Moments of a positive wave function for a linear rotor in an axial field

(a) A linear rotor has H = L² + V with V = −cos θ − cos²θ, in units of its rotational constant. E₀ is its lowest energy with L_z = 1. Enclose E₀ by the method of Handy and Bessis, with no trial state.
(b) As in (a), with V = −2 cos θ − cos²θ.

Bounds are rounded outwards (lower ones down, upper ones up). Gaps and percentages come from the rounded numbers as printed.

(a) Writing ψ = f(θ) sin θ e^(iϕ) turns H into −∇² + V on f, where ∇²f = f″ + 3f′ cot θ, with weight sin³θ, and V gains the constant 2. With c = cos θ ∈ [−1, 1] and the constant 2 included, V = −c² − c + 2.

The lowest eigenfunction f is positive, so μₙ = (cⁿ e^c, f) are moments of a positive measure; set μ₀ = 1. Moving H onto the test function gives Eμₙ = (H(cⁿ e^c), f), which fixes each next moment.

Eμ₀ = μ₀ + 3μ₁ gives μ₁ = (E − 1)/3. As c + 1 ≥ 0, μ₀ + μ₁ ≥ 0, that is E ≥ −2. As 1 − c ≥ 0, μ₀ − μ₁ ≥ 0, that is E ≤ 4.

Eμ₁ = −2μ₀ + 5μ₁ + 5μ₂ gives μ₂ = (E² − 6E + 11)/15. As (c + 1)(1 − c) ≥ 0, μ₀ − μ₂ ≥ 0, that is −E² + 6E + 4 ≥ 0. Its real zeros are near −0.606 and 6.61. It is negative on [−2, −0.7], so E₀ > −0.7. By Cauchy–Schwarz, μ₀μ₂ − μ₁² ≥ 0, that is −E² − 4E + 14 ≥ 0. Its real zeros are near −6.24 and 2.2426. It is negative on [2.25, 4], so E₀ < 2.25.

Eμ₂ = −2μ₀ − 4μ₁ + 11μ₂ + 7μ₃ gives μ₃ = (E³ − 17E² + 97E − 111)/105. By Cauchy–Schwarz with weight 1 + c, (μ₀ + μ₁)(μ₂ + μ₃) − (μ₁ + μ₂)² ≥ 0, that is −E⁴ − 13E³ + 42E² + 232E − 296 ≥ 0. Its real zeros are near −14.7, −3.95, 1.1322 and 4.51. It is negative on [−0.7, 1.13], so E₀ > 1.13. By Cauchy–Schwarz with weight 1 − c, (μ₀ − μ₁)(μ₂ − μ₃) − (μ₁ − μ₂)² ≥ 0, that is −E⁴ + 7E³ + 52E² − 628E + 984 ≥ 0. Its real zeros are near −8.72 and 1.9356. It is negative on [1.94, 2.25], so E₀ < 1.94.

Eμ₃ = −6μ₁ − 6μ₂ + 19μ₃ + 9μ₄ gives μ₄ = (E⁴ − 36E³ + 462E² − 1996E + 2361)/945. By Cauchy–Schwarz with weight 1 − c², (μ₀ − μ₂)(μ₂ − μ₄) − (μ₁ − μ₃)² ≥ 0, that is −E⁶ + 6E⁵ + 280E⁴ − 3368E³ + 5304E² + 30032E − 49344 ≥ 0. Its real zeros are near −18.9, −2.82, 1.5857 and 4.66. It is negative on [1.13, 1.58], so E₀ > 1.58. By Cauchy–Schwarz with weight c², μ₂μ₄ − μ₃² ≥ 0, that is −E⁶ + 6E⁵ + 238E⁴ − 2234E³ + 8643E² − 29524E + 35454 ≥ 0. Its real zeros are near −17.3, 1.79049, 6.14 and 14.0. It is negative on [1.791, 1.94], so E₀ < 1.791.

Eμ₄ = −12μ₂ − 8μ₃ + 29μ₄ + 11μ₅ gives μ₅ = (E⁵ − 65E⁴ + 1578E³ − 15862E² + 62693E − 68145)/10395.

Eμ₅ = −20μ₃ − 10μ₄ + 41μ₅ + 13μ₆ gives μ₆ = (E⁶ − 106E⁵ + 4353E⁴ − 82540E³ + 730195E² − 2666058E + 2833875)/135135. As (c + 1)(1 − c)⁵ ≥ 0, μ₀ − 4μ₁ + 5μ₂ − 5μ₄ + 4μ₅ − μ₆ ≥ 0, that is −E⁶ + 158E⁵ − 8448E⁴ + 190336E³ − 1840304E² + 6902784E − 7254720 ≥ 0. Its real zeros are near 1.68683, 5.25, 11.5, 22.7, 41.6 and 75.2. It is negative on [1.58, 1.686], so E₀ > 1.686.

So 1.686 ≤ E₀ ≤ 1.791, a gap of 2.8% of the height above the bottom of the well (3.74). Numerically (uncertified) E₀ ≈ 1.7402. On the same scale the lower bounds −2.000, −0.700, 1.130, 1.580 and 1.686 miss it by 100%, 65%, 16%, 4.3% and 1.4%, and the upper bounds 4.000, 2.250, 1.940 and 1.791 by 60%, 14%, 5.3% and 1.4%.

(b) With c = cos θ ∈ [−1, 1] and the constant 2 included, V = −c² − 2c + 2.

Eμ₀ = μ₀ + 2μ₁ gives μ₁ = (E − 1)/2. As c + 1 ≥ 0, μ₀ + μ₁ ≥ 0, that is E ≥ −1. As 1 − c ≥ 0, μ₀ − μ₁ ≥ 0, that is E ≤ 3.

Eμ₁ = −2μ₀ + 5μ₁ + 4μ₂ gives μ₂ = (E² − 6E + 9)/8. As (c + 1)(1 − c) ≥ 0, μ₀ − μ₂ ≥ 0, that is −E² + 6E − 1 ≥ 0. Its real zeros are near 0.172 and 5.83. It is negative on [−1, 0.1], so E₀ > 0.1. By Cauchy–Schwarz, μ₀μ₂ − μ₁² ≥ 0, that is −E² − 2E + 7 ≥ 0. Its real zeros are near −3.83 and 1.8284. It is negative on [1.83, 3], so E₀ < 1.83.

Eμ₂ = −2μ₀ − 4μ₁ + 11μ₂ + 6μ₃ gives μ₃ = (E³ − 17E² + 91E − 99)/48. By Cauchy–Schwarz with weight 1 + c, (μ₀ + μ₁)(μ₂ + μ₃) − (μ₁ + μ₂)² ≥ 0, that is −E⁴ − 8E³ + 46E² + 80E − 165 ≥ 0. Its real zeros are near −11.3, −2.46, 1.3246 and 4.46. It is negative on [0.1, 1.32], so E₀ > 1.32. By Cauchy–Schwarz with weight 1 − c, (μ₀ − μ₁)(μ₂ − μ₃) − (μ₁ − μ₂)² ≥ 0, that is −E⁴ + 8E³ + 14E² − 288E + 411 ≥ 0. Its real zeros are near −5.67 and 1.66258. It is negative on [1.663, 1.83], so E₀ < 1.663.

Eμ₃ = −6μ₁ − 6μ₂ + 19μ₃ + 8μ₄ gives μ₄ = (E⁴ − 36E³ + 450E² − 1900E + 2061)/384. By Cauchy–Schwarz with weight 1 − c², (μ₀ − μ₂)(μ₂ − μ₄) − (μ₁ − μ₃)² ≥ 0, that is −E⁶ + 10E⁵ + 165E⁴ − 2468E³ + 6953E² + 6042E − 17613 ≥ 0. Its real zeros are near −14.7, −1.56, 1.52655 and 4.76. It is negative on [1.32, 1.526], so E₀ > 1.526. By Cauchy–Schwarz with weight c², μ₂μ₄ − μ₃² ≥ 0, that is −E⁶ + 10E⁵ + 141E⁴ − 1604E³ + 5945E² − 16326E + 16443 ≥ 0. Its real zeros are near −13.2, 1.59755, 6.01 and 13.6. It is negative on [1.598, 1.663], so E₀ < 1.598.

Eμ₄ = −12μ₂ − 8μ₃ + 29μ₄ + 10μ₅ gives μ₅ = (E⁵ − 65E⁴ + 1558E³ − 15462E² + 59529E − 60921)/3840.

Eμ₅ = −20μ₃ − 10μ₄ + 41μ₅ + 12μ₆ gives μ₆ = (E⁶ − 106E⁵ + 4323E⁴ − 81340E³ + 711271E² − 2546010E + 2545461)/46080. As (c + 1)(1 − c)⁵ ≥ 0, μ₀ − 4μ₁ + 5μ₂ − 5μ₄ + 4μ₅ − μ₆ ≥ 0, that is −E⁶ + 154E⁵ − 8043E⁴ + 177724E³ − 1694647E² + 6278442E − 6308829 ≥ 0. Its real zeros are near 1.56465, 5.41, 11.4, 22.1, 40.4 and 73.1. It is negative on [1.526, 1.564], so E₀ > 1.564.

So 1.564 ≤ E₀ ≤ 1.598, a gap of 0.74% of the height above the bottom of the well (4.58). Numerically (uncertified) E₀ ≈ 1.5802. On the same scale the lower bounds −1.000, 0.100, 1.320, 1.526 and 1.564 miss it by 56%, 32%, 5.7%, 1.2% and 0.35%, and the upper bounds 3.000, 1.830, 1.663 and 1.598 by 31%, 5.5%, 1.8% and 0.39%.